4-state Potts model on the stacked kagome lattice, with J₁, J₁′ and J₂

The infinite stacked kagome lattice consists of the integer points (x, y, z) with x and y not both even, with metric R² = x² + xy + y² + z². Each site has one of 4 colours s, and H = Σ J δ(sᵢ, sⱼ), counting each pair once, with couplings labelled by symmetry class.

class | R² | example | pairs per site
1 | 1 | (1,0,0) to (0,1,0), Δz = 0 | 2
1′ | 1 | (1,0,0) to (1,0,1), Δz = ±1 | 1
2 | 2 | (0,1,0) to (1,0,1) | 4

Bound the ground-state energy per site, E₀, for (J₁, J₁′, J₂) = (3, 3, 1) and (2, 1, 1).

With spatial averages P = ⟨δ(sᵢ, sⱼ)⟩, the energy per site is E = 2J₁P₁ + J₁′P₁′ + 4J₂P₂. An inequality that holds in every state of a small cluster can be averaged over all the cluster's symmetry images. That makes it a linear constraint on these moments in any configuration, periodic or not. Below, a, b, c, … are the values on a cluster's sites, in order, and brackets give the classes of their pairs. Each step adds a constraint that the last optimum violates, and minimizes E again. The steps were picked from a wider search, with the final certificate known.

For (3, 3, 1), E = 6P₁ + 3P₁′ + 4P₂. Term by term, E ≥ 0 at the moments (P₁, P₁′, P₂) = (0, 0, 0).
On the 5-site cluster a (1,0,0), b (0,1,0), c (1,1,0), d (1,0,1), e (0,1,1) [ab, ac, bc, de in class 1; ad, be in 1′; ae, bd, cd, ce in 2], unit weights give ⟨Σ N²⟩ = 5 + 8P₁ + 4P₁′ + 8P₂ ≥ 4+1+1+1, or L₁ = −1 + 4P₁ + 2P₁′ + 4P₂ ≥ 0. Here N is the total weight of the sites of one colour, and 4 integers with a given sum have the least Σ N² when as equal as possible. It was −1 at the last optimum; now linear programming gives E ≥ 1 at (0, 0, 1/4).
On the 6-site cluster a (1,0,0), b (0,1,0), c (1,1,0), d (1,0,1), e (0,1,1), f (1,1,1) [ab, ac, bc, de, df, ef in 1; ad, be, cf in 1′; ae, af, bd, bf, cd, ce in 2], unit weights give ⟨Σ N²⟩ = 6 + 12P₁ + 6P₁′ + 12P₂ ≥ 4+4+1+1, or L₂ = −2 + 6P₁ + 3P₁′ + 6P₂ ≥ 0. It was −1/2; now E ≥ 4/3 at (0, 0, 1/3).
The certificate is E − 4/3 = (2/3)L₂ + 2P₁ + P₁′, in which no term is negative. From above, a search of periodic cells suggests colour 1 at (1,0,0); colour 2 at (1,0,1); colour 3 at (0,1,0), (1,1,1); otherwise colour 4, with periods (2,0,0), (0,2,0), (0,0,2) (6-site cell). Per cell 0 of 12, 0 of 6 and 8 of 24 pairs are alike, which matches the optimum, so E₀ = 4/3.
Relative to the ordering energy (a uniformly random configuration’s energy minus this one’s), 13/4 − 4/3 = 23/12, the gap went 70%, 17%, 0, and dropping one constraint reopens it to 17% (L₂). For general couplings the multipliers are 2J₂/3 on L₂, 2J₁ − 4J₂ on P₁ and J₁′ − 2J₂ on P₁′. Varying J₂ alone, the proof holds for 0 ≤ J₂ ≤ 3/2. Below 0 the structure is beaten by colour 1 at (1,0,0), (1,1,1); colour 2 at (0,1,0), (1,0,1); otherwise colour 3, with periods (2,0,0), (0,2,0), (0,0,2) (6-site cell), with moments (0, 0, 1/2). Above 3/2 it is beaten by colour 1 at (1,1,1); colour 2 at (1,1,0); colour 3 at (1,0,0), (0,1,0); otherwise colour 4, with periods (2,0,0), (0,2,0), (0,0,2) (6-site cell), with moments (1/3, 0, 0).

For (2, 1, 1), E = 4P₁ + P₁′ + 4P₂. With L₁ and L₂, E ≥ 2/3 at (0, 2/3, 0).
The certificate is E − 2/3 = (1/3)L₂ + 2P₁ + 2P₂. Take colour 1 at (1,0,0); colour 2 at (1,0,1); colour 3 at (1,1,0), (1,1,1); otherwise colour 4, with periods (2,0,0), (0,2,0), (0,0,2) (6-site cell). Per cell 0 of 12, 4 of 6 and 0 of 24 pairs are alike, which matches the optimum, so E₀ = 2/3.
Relative to the ordering energy, 9/4 − 2/3 = 19/12, dropping one constraint reopens the gap to 11% (L₂). The simpler choice of colour 1 at (1,0,0); colour 2 at (1,1,0); otherwise colour 3, with periods (0,0,1), (2,0,0), (0,2,0) (3-site cell) has moments (0, 1, 0), so the certificate's nonzero term is L₂ = 1, and it lies (1/3)·1 = 1/3 above the lower bound.

The searches whose results were kept took 0.2 s.